Raising a lower bound a few Pauli strings at a time: the valence electrons of thioformaldehyde

Thioformaldehyde (CH₂S, SMILES C=S). It lies in the yz plane. Bond lengths in Å: C–S 1.60; C–H3, C–H4 1.08. We keep 12 electrons in 10 delocalized RHF/cc-pVDZ orbitals, named by their main parts, and freeze the other 12. Filled in the mean field: 1 = σ(C–S) + σ(C–H3) + σ(C–H4) + s(S), 2 = σ(C–S) − σ(C–H3) − σ(C–H4) + s(S), 3 = σ(C–H3) − σ(C–H4) − py(S), 4 = σ(C–S) − σ(C–H3) − σ(C–H4) − s(S), 5 = πx(C–S), 6 = py(S). Empty: 7 = πx*(C–S), 8 = σ*(C–S) + σ*(C–H3) + σ*(C–H4), 9 = σ*(C–S) − σ*(C–H3) − σ*(C–H4), 10 = σ*(C–H3) − σ*(C–H4).

We keep only the states in which each of the orbital pairs (1, 8), (2, 9), (3, 10) and (5, 7) holds one up and one down electron. Orbitals 4 and 6 stay full. Each electron is then a qubit, which is 0 in the first orbital of its pair and 1 in the second. Qubits 1, 2, 3 and 4 are the pairs' up electrons, and 5, 6, 7 and 8 their down electrons. Leaving out states can only raise the energy, so a lower bound for these qubits is not one for the whole active space. In Pauli strings, with rounded coefficients in millihartree and without its constant or any very small terms, H is defined as the average of this sum and its image under the exchange of qubits 1 ↔ 5, 2 ↔ 6, 3 ↔ 7 and 4 ↔ 8:
120 X1 − 1075 Z1 + 91 X2 − 1042 Z2 + 79 X3 − 865 Z3 + 181 X4 − 291 Z4 − 5 X1X2 − 19 X1Z2 − 44 Y1Y2 − 15 Z1X2 − 45 Z1Z2 + 17 X1X3 + 3 X1Z3 − 38 Y1Y3 − 7 Z1X3 − 35 Z1Z3 + 54 X1X4 − 15 X1Z4 − 16 Y1Y4 − 15 Z1Z4 + 66 X1X5 − 4 X1Z5 + 8 Z1Z5 + 75 X1X6 − 28 X1Z6 + 2 Z1X6 + 3 Z1Z6 + 104 X1X7 − 18 X1Z7 + 24 Z1X7 + 5 Z1Z7 + 122 X1X8 − 39 X1Z8 + 7 Z1Z8 + 3 X2X3 + 7 X2Z3 − 29 Y2Y3 − 31 Z2X3 − 23 Z2Z3 + 52 X2X4 − 22 X2Z4 − 43 Z2X4 + 16 Z2Z4 + 69 X2X6 − 20 X2Z6 + 15 Z2Z6 + 91 X2X7 − 5 X2Z7 − 10 Z2X7 + 11 Z2Z7 + 81 X2X8 − 36 X2Z8 − 54 Z2X8 + 12 Z2Z8 + 61 X3X4 − 18 X3Z4 − 14 Z3X4 + 4 Z3Z4 + 108 X3X7 − 15 X3Z7 + 9 Z3Z7 + 77 X3X8 − 22 X3Z8 − 13 Z3X8 + 5 Z3Z8 + 118 X4X8 − 56 X4Z8 + 13 Z4Z8

E₀ is the lowest eigenvalue of this H. Its energy is linear in the moments, the expectation values of Pauli strings. As H is real, we can take the state to be real, so that strings with an odd number of Y's have moment zero. We also average the state over the exchange, so that a string and its image have the same moment. Minimizing ⟨H⟩ over all values of the moments that meet a chosen set of necessary conditions is a semidefinite program, and gives a lower bound (the moment or sum-of-squares hierarchy, or bootstrap).

The conditions that we impose are:
- Box bounds: every moment is within ±1.
- The square O†O has ⟨O†O⟩ ≥ 0 for every real combination O of the operators in a chosen basis, so that their moment matrix ⟨A†B⟩ is positive semidefinite. The basis can hold 1 and any string on one or two qubits, times i if it has an odd number of Y's. Products follow from X² = Y² = Z² = 1, XY = iZ, YZ = iX and ZX = iY. A moment enters the program when it first appears in H or in a condition, so a larger basis can bring new unknowns. So we test a candidate on the known part of its matrix, leaving out the operators whose products with it are new moments.

This H is small enough to diagonalize, so we do that first. To make a trial state, we take the main kets of the exact lowest state, and optimize and round their amplitudes. This trial state, which we don't normalize, gives an upper bound. Its kets give the qubits in order, with Z = 1 on 0 and Z = −1 on 1.
ψ = 200|00000000⟩ − 42|00010001⟩ − 12|00100010⟩ − 8|00011000⟩ − 8|10000001⟩ + 7|00010000⟩ + 7|00000001⟩ − 6|10001000⟩ − 6|01000100⟩ − 5|00101000⟩ − 5|00100100⟩ − 5|00010100⟩ − 5|10000010⟩ − 5|01000010⟩ − 5|00010010⟩ − 5|01000001⟩ − 5|00100001⟩ − 3|01001000⟩ − 3|10000100⟩ + 3|00110011⟩ − 2|00110000⟩ + 2|10011001⟩ − 2|00000011⟩ − |10100000⟩ − |10010000⟩ − |00001010⟩ + |01010001⟩ − |00001001⟩ + |00111001⟩ + |00010101⟩ + |01010101⟩ + |10010011⟩
Its energy is U ≈ −3333.880, and its correlation energy, counted from its first ket, is 51. By the gap we mean U minus the lower bound, and by a gain or loss a rise or fall of the lower bound. We also use E₀ to judge our progress and decide when to stop.

We start with these operators in the basis:
Basis: 1
The bound is then −5740.

At each step we look for single operators or small groups that would rule out the current minimizer, and shortlist them, mainly by cheap estimates that use ψ. We try each candidate by solving again, and keep the one that raises the bound most per operator. Those that we show or work through are picked afterwards: the winner, and a sample that favours large gains and violations. Choices are made before rounding, and ties or very near ties are broken arbitrarily. Gains, losses and computed bounds follow from the rounded gaps, so a very small gain or loss shows as zero. Moments, matrix entries, weights and other diagnostics are each rounded from unrounded values, so they can disagree in the last digits, or show as zero when small. Numbers are computed in floating point unless they are called proved. Proved bounds are rounded outwards, and the windows between them come from the printed numbers, as do percentages. By the minimizer we mean the optimal moments, taken near their analytic centre if they aren't unique.

The dual solution is a certificate: it writes ⟨H⟩ as the bound plus nonnegative terms, such as weighted squares. A term's slack is its value in ψ, so the slacks add up to the gap and show where the bound, or ψ, falls short. In a tight certificate, an operator's square can therefore have a large weight only if the operator nearly annihilates ψ. A certificate's split into squares isn't unique, so squares that we quote in different places can come from different splits.

Step 1. The gap is 2406. We try 12 candidates, and show 4.
Terms with most slack, taking at most one from each block: 181(1 + ⟨X4⟩) has 190; 120(1 + ⟨X1⟩) has 120.
The off-diagonal moments that lower the minimizer's energy most, relative to ψ, are ⟨X4⟩ = −1 (0.05 in ψ; coefficient 181 in ⟨H⟩, counting every term with this moment), ⟨X1⟩ = −1 (0.00 in ψ; coefficient 120 in ⟨H⟩) and ⟨X1X8⟩ = −1 (−0.07 in ψ; coefficient 122 in ⟨H⟩).
Gains from some candidates: X1 and X8 → 201; X1 and X1X8 → 201; X6 and X4X6 → 150; Z8, X4Z8 and Z7Z8 → 146.
A larger group can help where its members can't. So when progress is slow, we may also add many of a block's operators at once, and repeatedly drop those that the certificate needs least. Of the groups along the way that are small enough for one step (never over 14) and keep over 15% of the gain that the pruning starts with, we take the one that gains most per operator. Blocks that lack fewer than four operators are left out. A dash means that the operators added gain too little to be worth pruning, or that pruning left no such group. The pruning starts from only 40 of the missing operators.
missing operators | group left by pruning | its gain | per operator
276 | X4, X5, X7, X8 | 496 | 124
We keep X4, X5, X7 and X8.

Step 2. The gap is 1910. We try 29 candidates, and show 12.
(a) The minimizer has ⟨X2⟩ = −1 (0.00 in ψ; coefficient 91 in ⟨H⟩), ⟨X3⟩ = −1.00 (0.00 in ψ; coefficient 79 in ⟨H⟩) and ⟨X2X7⟩ = −1 (−0.05 in ψ; coefficient 91 in ⟨H⟩). For O = X2 + X7 + 1,
⟨O†O⟩ = 3 + 2⟨X2X7⟩ + 2⟨X2⟩ + 2⟨X3⟩ = 3.00 − 2.00 − 2.00 − 2.00 = −3.00, against 2.9 in ψ.
Adding X2 would constrain ⟨X2⟩, ⟨X2X7⟩, ⟨X2X8⟩, ⟨X1X6⟩ and ⟨X2X4⟩, whose box-bound terms have slack 91 + 87 + 77 + 73 + 53 = 381. It gains 272.
(b) The minimizer has ⟨X3Z4⟩ = 1 (0.00 in ψ; coefficient −18 in ⟨H⟩), ⟨X2Z8⟩ = 1 (0.00 in ψ; coefficient −36 in ⟨H⟩) and ⟨Z4⟩ = 1. For O = X2 + X7 − Z8 + 1,
⟨O†O⟩ = 4 + 2⟨X2X7⟩ − 2⟨X2Z8⟩ + 2⟨X2⟩ − 2⟨X3Z4⟩ + 2⟨X3⟩ − 2⟨Z4⟩ = 4.00 (diagonal) − 12.00 (cross terms) = −8.00, against 2.1 in ψ.
Adding X2 and Z8 would constrain ⟨X2⟩, ⟨X2X7⟩, ⟨X2X8⟩, ⟨X1X6⟩ and 6 more, whose box-bound terms have slack 91 + 87 + 77 + 73 + 200 = 528. They gain 402, and separately they gain 272 and 103.
Gains from other candidates: X1 → 109; Z1 → 8; X2 and Z4 → 436; X2 and Z6 → 459; X2, Z6 and Z8 → 611; Z3 → 84; iY5 → 126; X6 → 87; Z6 → 163; Z6X7 → 62.
We keep X2.

In tables, O combines the new operators, and perhaps some already in the basis, so that its square has a negative average at the minimizer.

Step 3. The gap is 1638. We try 29 candidates, and show 9.
Terms with most slack: the square of X4 + 0.89 X5 + 0.76 X2 + 0.88 + … with weight 72 has 236; 104(1 + ⟨X1X7⟩) has 99; 108(1 + ⟨X3X7⟩) has 95.
Off the diagonal, the energy is lowered most by ⟨X1X7⟩ = −1 (−0.05 in ψ; coefficient 104 in ⟨H⟩), ⟨X3X7⟩ = −1 (−0.12 in ψ; coefficient 108 in ⟨H⟩), ⟨X1X8⟩ = −0.75 (−0.07 in ψ; coefficient 122 in ⟨H⟩) and ⟨X1⟩ = −0.68 (0.00 in ψ; coefficient 120 in ⟨H⟩).
The minimizer has ⟨X1Z4⟩ = 1 (0.00 in ψ; coefficient −15 in ⟨H⟩), ⟨X4Z8⟩ = 1 (0.08 in ψ; coefficient −56 in ⟨H⟩), ⟨X1⟩ = −0.68 (0.00 in ψ; coefficient 120 in ⟨H⟩), ⟨X4⟩ = 0.03, ⟨Z4⟩ = 1 and ⟨X1X8⟩ = −0.75. For O = Z8 − 0.9 X5 − 0.7 X4 − 0.7,
⟨O†O⟩ = 2.79 − 1.8⟨X1Z4⟩ − 1.4⟨X4Z8⟩ − 1.4⟨Z4⟩ + 1.26⟨X1X8⟩ + 1.26⟨X1⟩ + 0.98⟨X4⟩ = 2.79 (diagonal) − 6.37 (cross terms) = −3.58, against 1.4 in ψ.
Adding Z8 would constrain ⟨X4Z8⟩, ⟨X2Z8⟩, ⟨Z4⟩, ⟨X3Z4⟩ and ⟨X1Z4⟩, whose box-bound terms have slack 52 + 36 + 27 + 18 + 15 = 148. It gains 130.
Other candidates:
add | O | ⟨O†O⟩ | in ψ | gain
iY2 | X2 + 0.7 iY2 − 0.7 X4 | −0.82 | 0.57 | 115
Z2 | Z2 − X4 − X8 | −3.0 | 2.0 | 148
Z2, Z6, Z8 | Z2 − X4 + Z6 − X7 + Z8 | −15 | 10 | 458
Z3 | Z3 − X4 − X8 | −3.0 | 2.0 | 86
Z4 | X2 − Z4 + X8 | −3.0 | 2.7 | 164
Z6 | X4 − Z6 + X8 | −3.0 | 2.0 | 187
Z4X8 | X8 + 0.7 X4 − 0.7 Z4X8 | −0.82 | 0.16 | 86
iY5Z7 | X5 − X7 + iY5Z7 | −3.0 | 1.0 | 63
We keep Z6. To see why Z6 and the constant go together, note that Z6|00000000⟩ = |00000000⟩. So this ket of ψ is annihilated by Z6 − 1. Its square averages to 0.009 in ψ, against 1.0 for Z6 alone. The new certificate has Z6 in the square of Z6 − 0.05 X4 − 0.03 X7 − 1.01 + …, with weight 516, and its cross terms with Z6 supply all of the coefficient −31 of ⟨Z2X3⟩ in ⟨H⟩.

Step 4. The gap is 1451. We try 29 candidates, and show 12.
(a) The minimizer has ⟨Z2Z8⟩ = −1 (0.91 in ψ), ⟨Z2⟩ = 1.00 and ⟨Z4⟩ = 1. For O = Z4 + Z6 − 1,
⟨O†O⟩ = 3 + 2⟨Z2Z8⟩ − 2⟨Z4⟩ − 2⟨Z2⟩ = 3.00 − 2.00 − 2.00 − 2.00 = −3.00, against 1.0 in ψ.
Adding Z4 would constrain ⟨X4Z8⟩, ⟨X1Z8⟩, ⟨Z4⟩, ⟨Z2Z8⟩ and 2 more, whose box-bound terms have slack 52 + 39 + 27 + 23 + 44 = 185. It gains 175.
(b) The minimizer has ⟨Z2Z6⟩ = −1 (0.99 in ψ) and ⟨Z2Z4⟩ = −1 (0.90 in ψ). For O = Z2 + Z6 + Z8 − 1,
⟨O†O⟩ = 4 + 2⟨Z2Z6⟩ + 2⟨Z2Z8⟩ − 4⟨Z2⟩ + 2⟨Z2Z4⟩ − 2⟨Z4⟩ = 4.00 − 2.00 − 2.00 − 4.00 − 2.00 − 2.00 = −8.00, against 3.8 in ψ.
Adding Z2 and Z8 would constrain ⟨X4Z8⟩, ⟨X2Z8⟩, ⟨Z2Z4⟩, ⟨Z2Z6⟩ and 6 more, whose box-bound terms have slack 52 + 36 + 30 + 30 + 121 = 269. They gain 271, and separately they gain 91 and 152.
Gains from other candidates: X1 → 63; Z2 and Z4 → 294; X3 → 40; Z3 → 102; Z7 → 42; Z8 → 152; X1Z6 → 46; Z4X7 → 74; Y5Y6 → 43; iZ5Y7 → 63.
We keep Z4. Note that Z4|00000000⟩ = |00000000⟩. So this ket of ψ is annihilated by Z4 − 1. Its square averages to 0.18 in ψ, against 1.0 for Z4 alone. The new certificate has Z4 in the square of Z4 − 0.21 X8 − 0.14 X5 − 1.07 + …, with weight 136, and its cross terms with Z4 supply all of the coefficient −39 of ⟨X1Z8⟩ in ⟨H⟩.

Step 5. The gap is 1276. We try 29 candidates, and show 6.
add | O | ⟨O†O⟩ | in ψ | gain
Z3 | Z3 + Z6 − 1 | −3.0 | 1.0 | 104
iY4 | X4 − 0.7 X2 + 0.7 iY4 | −0.74 | 0.69 | 139
iY5 | X5 + 0.7 iY5 − 0.7 X7 | −0.81 | 0.59 | 142
Z2X5 | Z2X5 − 0.9 X5 − 0.9 | −2.0 | 0.83 | 82
X2X6 | Z6 − X2X6 − 1.4 | −1.6 | 1.0 | 67
iY4Z6 | X4 − 0.7 X2 + 0.7 iY4Z6 | −0.74 | 0.69 | 128
We keep iY5. Note that iY5|00000000⟩ = −X5|00000000⟩. So this ket of ψ is annihilated by iY5 + X5. Its square averages to 0.013 in ψ, against 1.0 for iY5 alone. The new certificate has iY5 in the square of X5 + 0.99 iY5 + 0.11 X4 + 0.11 + …, with weight 542.

Step 6. The gap is 1134. We try 29 candidates, and show 9.
Off the diagonal, the energy is lowered most by ⟨X1X7⟩ = −1 (−0.05 in ψ; coefficient 104 in ⟨H⟩), ⟨X3X7⟩ = −1 (−0.12 in ψ; coefficient 108 in ⟨H⟩), ⟨X2X7⟩ = −0.88 (−0.05 in ψ; coefficient 91 in ⟨H⟩) and ⟨X2X8⟩ = −0.95 (−0.05 in ψ; coefficient 81 in ⟨H⟩).
add | O | ⟨O†O⟩ | in ψ | gain
X3 | X2 + X3 + X8 | −2.9 | 2.8 | 123
X3, Z3, Z8 | Z6 + 0.9 Z3 + 0.9 Z8 − 0.4 X3 − 0.9 | −7.6 | 3.6 | 342
Z3 | Z3 + Z6 − 1 | −3.0 | 1.0 | 88
iY7 | iY5 − iY7 − 0.7 X7 + 0.6 X5 | −1.8 | 0.24 | 119
Z7 | Z4 − Z6 + Z7 | −3.0 | 1.0 | 44
Z8 | Z6 + Z8 − 1 | −3.0 | 1.0 | 137
iX2Y6 | Z6 + 0.7 iX2Y6 − 0.7 | −0.82 | 0.50 | 67
Z2Z6 | Z6 − Z2Z6 − 1 | −3.0 | 1.0 | 37
Z4X8 | X8 + 0.7 X4 − 0.7 Z4X8 | −0.76 | 0.16 | 60
We keep Z8. Note that Z8|00000000⟩ = |00000000⟩. So this ket of ψ is annihilated by Z8 − 1. Its square averages to 0.18 in ψ, against 1.0 for Z8 alone. The new certificate has Z8 in the square of Z8 − 0.3 X2 − 0.22 X8 − 1.24 + …, with weight 61, and its cross terms with Z8 supply all of the coefficient −36 of ⟨X2Z8⟩ in ⟨H⟩.

Step 7. The gap is 997. We try 29 candidates, and show 9.
Terms with most slack: the square of X2 + 0.97 X8 + 0.93 X4 + 1.03 + … with weight 49 has 135; 104(1 + ⟨X1X7⟩) has 99; 108(1 + ⟨X3X7⟩) has 95.
(a) The minimizer has ⟨Y1Y3⟩ = 1 (0.02 in ψ; coefficient −38 in ⟨H⟩), ⟨Z1⟩ = 0.99, ⟨Z3⟩ = 1 and ⟨X1X3⟩ = 0.13. For O = iY5 − iY7 − 0.7 X7 + 0.6 X5,
⟨O†O⟩ = 2.85 − 2⟨Y1Y3⟩ − 1.2⟨Z1⟩ − 1.4⟨Z3⟩ − 0.84⟨X1X3⟩ = 2.85 − 2.00 − 1.19 − 1.40 − 0.11 = −1.85, against 0.24 in ψ.
Adding iY7 would constrain ⟨Y1Y3⟩ and ⟨Z3⟩, whose box-bound terms have slack 37 + 10 = 47. It gains 132.
(b) The minimizer has ⟨X2X3⟩ = −1 (0.01 in ψ; coefficient 3 in ⟨H⟩), ⟨X3X8⟩ = −1.00 (−0.04 in ψ; coefficient 77 in ⟨H⟩) and ⟨X2X8⟩ = −1.00 (−0.05 in ψ; coefficient 81 in ⟨H⟩). For O = X4 + X6 + X7,
⟨O†O⟩ = 3 + 2⟨X2X8⟩ + 2⟨X3X8⟩ + 2⟨X2X3⟩ = 3.00 − 2.00 − 2.00 − 2.00 = −3.00, against 2.8 in ψ.
Adding X6 would constrain ⟨X2X6⟩, ⟨X1X2⟩ and ⟨X2X3⟩, whose box-bound terms have slack 65 + 5 + 3 = 73. It gains 11.
Gains from other candidates: Z3 → 101; Z5 → 23; Z7 → 51; iY8 → 109; Z2Z6 → 30; Z4X8 → 62; iZ5Y7 → 67.
We keep iY7. Note that iY7|00000000⟩ = −X7|00000000⟩. So this ket of ψ is annihilated by iY7 + X7. Its square averages to 0.022 in ψ, against 1.0 for iY7 alone. The new certificate has iY7 in the square of X7 + iY7 + 0.1 X2 − 0.04 iY5 + …, with weight 434, and its cross terms with iY7 supply all of the coefficient −38 of ⟨Y1Y3⟩ in ⟨H⟩.

Step 8. The gap is 865. We try 29 candidates, and show 7.
add | O | ⟨O†O⟩ | in ψ | gain
X1 | X1 − 0.9 X2 − 0.9 Z6 | −1.9 | 2.6 | 188
X3 | X3 + 0.6 X2 + 0.6 X5 + 0.6 X7 | −1.7 | 1.8 | 208
Z3 | Z3 + 0.8 X2 − 0.8 X4 + 0.7 Z8 | −3.6 | 3.8 | 95
Z7 | Z6 − Z7 − Z8 | −3.0 | 1.0 | 50
iY8 | iY5 − iY8 + 0.6 X5 − 0.6 X8 | −1.7 | 0.37 | 113
Z2X5 | X5 + iY5 − Z2X5 | −3.0 | 1.0 | 36
iY2Z6, iY2Z8 | X2 − iY2Z6 + iY2Z8 | −2.9 | 1.4 | 64
We keep X3. The new certificate has X3 in the square of X7 + 0.96 X5 + 0.95 iY7 + 0.25 X3 + …, with weight 216, and its cross terms with X3 supply all of the coefficient 108 of ⟨X3X7⟩ in ⟨H⟩.

Step 9. The gap is 657. We try 29 candidates, and show 9.
(a) The minimizer has ⟨Y1Y4⟩ = 1 (0.03 in ψ; coefficient −16 in ⟨H⟩), ⟨Z1⟩ = 0.98, ⟨Z4⟩ = 0.99 and ⟨X1X4⟩ = 0.12. For O = iY5 − iY8 − 0.7 X8 + 0.6 X5,
⟨O†O⟩ = 2.85 − 2⟨Y1Y4⟩ − 1.2⟨Z1⟩ − 1.4⟨Z4⟩ − 0.84⟨X1X4⟩ = 2.85 − 2.00 − 1.18 − 1.39 − 0.10 = −1.82, against 0.32 in ψ.
Adding iY8 would bring in the new moment ⟨Y3Y4⟩, and constrain ⟨Y1Y4⟩, whose box-bound term has slack 16. It gains 115.
(b) The minimizer has ⟨Y1Y2⟩ = 1 (0.00 in ψ; coefficient −44 in ⟨H⟩). For O = iY5 + 0.7 X5 − 0.7 iY6,
⟨O†O⟩ = 1.98 − 1.4⟨Z1⟩ − 1.4⟨Y1Y2⟩ = 1.98 − 1.37 − 1.40 = −0.79, against 0.58 in ψ.
Adding iY6 would constrain ⟨Y1Y2⟩ and ⟨Y2Y3⟩, whose box-bound terms have slack 44 + 29 = 73. It gains 77.
Gains from other candidates: Z2 → 65; Z3 → 95; X6 and iZ5Y6 → 109; Z7 → 64; Z2X5 → 38; X5X6 and iY5X6 → 68; iZ6Y8 → 93.
We keep iY8. The new certificate has iY8 in the square of X8 + 0.88 iY8 + 0.51 X4 + 0.59 + …, with weight 106.

Step 10. The gap is 542. We try 29 candidates, and show 6.
Terms with most slack: 69(1 + ⟨X2X6⟩) has 65; 66(1 + ⟨X1X5⟩) has 62.
Off the diagonal, the energy is lowered most by ⟨X2⟩ = −0.74 (0.00 in ψ; coefficient 91 in ⟨H⟩), ⟨X2X6⟩ = −1 (−0.06 in ψ; coefficient 69 in ⟨H⟩) and ⟨X1X5⟩ = −1 (−0.06 in ψ; coefficient 66 in ⟨H⟩).
add | O | ⟨O†O⟩ | in ψ | gain
X1 | X1 − 0.9 X2 − 0.9 Z6 | −2.2 | 2.6 | 96
Z3 | Z3 + 0.7 Z6 + 0.6 Z4 − 1 | −3.4 | 1.6 | 92
Z7 | Z7 − 0.9 Z6 + 0.7 Z8 − 0.6 X2 | −3.2 | 1.0 | 64
X1Z6 | Z6 + X1Z6 − 1.4 | −1.7 | 1.2 | 27
Z2X5 | X5 + iY5 − Z2X5 | −3.0 | 1.0 | 35
iZ3Y7 | X7 + iY7 − iZ3Y7 | −2.9 | 1.0 | 17
We keep X1.

Step 11. The gap is 446. We try 29 candidates, and show 9.
add | O | ⟨O†O⟩ | in ψ | gain
Z3 | Z3 + 0.7 Z4 + 0.7 Z8 − 0.9 | −3.4 | 2.2 | 95
Z5 | Z5 + 0.9 Z4 − 0.9 Z6 | −2.3 | 1.0 | 48
iY6 | iY5 − iY6 + 0.6 X5 + 0.6 iY7 | −1.6 | 1.5 | 78
Z7 | Z7 − 0.9 Z6 + 0.7 Z4 + 0.7 Z8 | −3.5 | 2.2 | 82
Z1X7 | X7 + iY7 − Z1X7 | −2.9 | 1.0 | 31
iX2Y6 | Z6 + 0.7 iX2Y6 − 0.7 | −0.82 | 0.50 | 67
Z2X7 | X7 + iY7 − Z2X7 | −3.0 | 1.0 | 25
iZ3Y7 | X7 + iY7 − iZ3Y7 | −2.9 | 1.0 | 18
iZ3Y8, iZ7Y8 | X8 + iY8 − iZ3Y8 − iZ7Y8 | −7.6 | 3.8 | 55
We keep Z3. The new certificate has Z3 in the square of Z3 − 0.34 X5 − 0.32 iY5 − 1.09 + …, with weight 26, and its cross terms with Z3 supply all of the coefficient −18 of ⟨X1Z7⟩ in ⟨H⟩.

Steps 12 to 18, showing only what we keep:
step | gap | add | O | ⟨O†O⟩ | in ψ | gain
12 | 351 | iY6 | iY6 − 0.6 iY5 − 0.6 iY7 + 0.5 Z6 | −1.3 | 2.0 | 88
13 | 263.3 | X6 | X6 + 0.6 iY6 + 0.5 X2 − 0.5 Z3 | −1.2 | 0.61 | 103.9
14 | 159.4 | Z5 | Z3 + Z5 − 0.6 Z6 − 0.6 | −3.3 | 0.66 | 73.8
15 | 85.6 | Z2 | Z2 + Z6 − 1 | −3.0 | 1.0 | 39.7
16 | 45.9 | Z7 | Z3 + Z7 − 1 | −2.9 | 1.0 | 19.1
17 | 26.75 | Z1 | Z1 + Z5 − 1 | −3.0 | 1.0 | 17.38
18 | 9.37 | X4X8 | Z4 + Z8 − 0.8 X4X8 − 1.9 | −0.74 | 0.12 | 4.09

With 21 operators added, the bound is −3339.16 and the gap is 5.28. We stop here to keep the program small.

A cheaper search takes the candidate with the highest score per operator at each step, without trying the others. Let −v be the lowest eigenvalue that the candidate's block would have at the minimizer, and s the average in ψ of that eigenvector's square. From the same start, each score picks up to 13 operators, and stops sooner if it finds no candidate that fits. These are its picks, and the gap after each:
By the violation v: X1, X1Z4 and X1Z8 → 2272; X1X2 → 2156; X1Z3 → 2138; X1X5 → 2025; X1Z2 → 1913; X1Z5 → 1877; X1X3 → 1664; X1Z6 → 1581; X1X4 → 997; X1Z7 → 946; iY1 → 909.
By the relative violation v/(v + s): Z1 and Z6 → 2400; Z7 → 2390; Z5 → 2374; Z2 → 2322; Z3 → 2304; X2 → 2167; Z6Z7 → 2167; X2Z6 → 2166; X7 → 2001; Z4X7 → 1978; Z1X2 → 1977; X1 → 1732.
By their product v²/(v + s): X8, Z3X8 and Z4X8 → 2260; Z2X8 → 2120; X1X8 → 1941; X7X8 → 1696; X6X8 → 1470; X4X8 → 1269; iY8 → 1111; Z5X8 → 1052; Z6X8 → 937; Z1X8 → 891; Z7X8 → 847.
The search above, which also added many operators at once and pruned them, left 446 after 13 operators.

The sum-of-squares certificate for the conditions that we chose, rounded to rational numbers and verified in exact arithmetic, proves E₀ ≥ −3339.16. These are some of its main squares:
weight | operator | slack
510 | X5 + 0.99 iY5 + 0.1 X4 + 0.13 + … | 0.7
459 | X6 + 0.99 iY6 + 0.08 X2 + 0.14 + … | 0.8
409 | X7 + 0.99 iY7 + 0.13 X3 + 0.07 X4 + … | 0.5
103 | X8 + 0.92 iY8 + 0.4 X4 + 0.57 + … | 0.5
31 | Z1 − 0.37 Z2 − 0.27 Z3 − 0.48 + … | 0.6
30 | Z5 − 0.39 Z6 − 0.28 Z7 − 0.42 + … | 0.5

With the trial state, we have proved −3339.16 ≤ E₀ ≤ −3333.87, a window of 5.29, or 10% of ψ's correlation energy. Our earlier diagonalization gave E₀ ≈ −3335.11, so the lower bound is off by 4.05 and the upper by 1.24.